Extinction rate of two strains with mutation

Each site of an infinite chain is empty (0) or holds a particle (of strain A or B). Strings of adjacent sites change as follows:
A → 0 at rate 1
B → 0 at rate 2
A → B at rate 1
B → A at rate 0.5
A0 → AA and 0A → AA at rate 0.5 each
B0 → BB and 0B → BB at rate 0.5 each
Bound the gap α above the empty state: the supremum of the rates at which the mean particle number decays exponentially from every finite start.

Bounds are rounded outwards (lower ones down, upper ones up). Percentages come from the printed bounds.

Let [w] count the occurrences of a pattern w, with * for any site, and let a prime denote the expected rate of change. Empty sites can be eliminated, as in [A0] = [A] − [AA] − [AB]. Then
[A]′ = −[A] + 0.5[B] − [AA] − 0.5[AB] − 0.5[BA]
[B]′ = [A] − 1.5[B] − 0.5[AB] − 0.5[BA] − [BB]
[AA]′ = [A] − 5[AA] + [A*A] − [AAA] − [ABA]
[AB]′ = [AA] − 4.5[AB] + 0.5[BB] + [A*B] − [AAB] − [ABB]
[BA]′ = [AA] − 4.5[BA] + 0.5[BB] + [B*A] − [BAA] − [BBA]
[BB]′ = [B] + 0.5[AB] + 0.5[BA] − 6[BB] + [B*B] − [BAB] − [BBB]

Lower bounds. These equations need not close. It is enough to find a combination F, at least a multiple of the particle number, with F′ ≤ −γF in every finite configuration; then α ≥ γ.
- F = 2[A] + [B] has F′ = −[A] − 0.5[B] − 2[AA] − 1.5[AB] − 1.5[BA] − [BB]. On the configurations A, B, AA, AB, BA, BB, −F′/F is 0.50, 0.50, 1.00, 1.00, 1.00, 1.00. In general −F′ − 0.5F = 2[AA] + 1.5[AB] + 1.5[BA] + [BB] ≥ 0, so α ≥ 0.5.
- F = 15[A] + 8[B] − 5[AA] − 3[AB] − 3[BA] − 2[BB] = 10[A] + 6[B] + 3[0A] + 2[0B] + 2[A0] + [AB] has F′ = −12[A] − 6.5[B] + 4[AA] + [AB] + [BA] + [BB] − 5[A*A] − 3[A*B] + 5[AAA] + 3[AAB] + 5[ABA] + 3[ABB] − 3[B*A] − 2[B*B] + 3[BAA] + 2[BAB] + 3[BBA] + 2[BBB]. On the configurations A, B, AA, AB, BA, BB, −F′/F is 0.80, 0.81, 0.80, 0.88, 0.88, 0.86. In general −F′ − 0.8F = 0.1[B] + 1.4[AB] + 1.4[BA] + 0.6[BB] + 5[A0A] + 3[A0B] + 3[B0A] + 2[B0B] ≥ 0, so α ≥ 0.8.

Upper bounds. Ending the process once its particles span more than 2 sites only speeds the decay. The shapes A, B, AA, AB, BA, BB then have the generator G = [[−3,1,1,0,0,0], [0.5,−3.5,0,0,0,1], [2,0,−5,1,1,0], [2,1,0.5,−5.5,0,1], [2,1,0.5,0,−5.5,1], [0,4,0,0.5,0.5,−6]]. The vector f = (34, 19, 36, 31, 31, 23) has −Gf = (47, 26.5, 50, 42.5, 42.5, 31) ≤ 1.40f, so α ≤ 1.40. Widths 1, 2, 3, 5, 7 with f optimized give 2.50, 1.39, 1.05, 0.876, 0.8449 (the last in 2 s).

An F with F′ ≥ −γF likewise gives α ≤ γ. Linear programs over the patterns up to each length, verified in integers, give:
length | α ≥ | α ≤ | seconds
1 | 0.500 | 1.50 | 0.3
2 | 0.823 | 1.02 | 0.2
3 | 0.8364 | 0.901 | 0.3
4 | 0.8379 | 0.863 | 0.8
5 | 0.8381 | 0.849 | 9

So 0.8381 ≤ α ≤ 0.8449, a width of 0.80% of the upper bound. Counts of single sites reach 59% of the upper bound.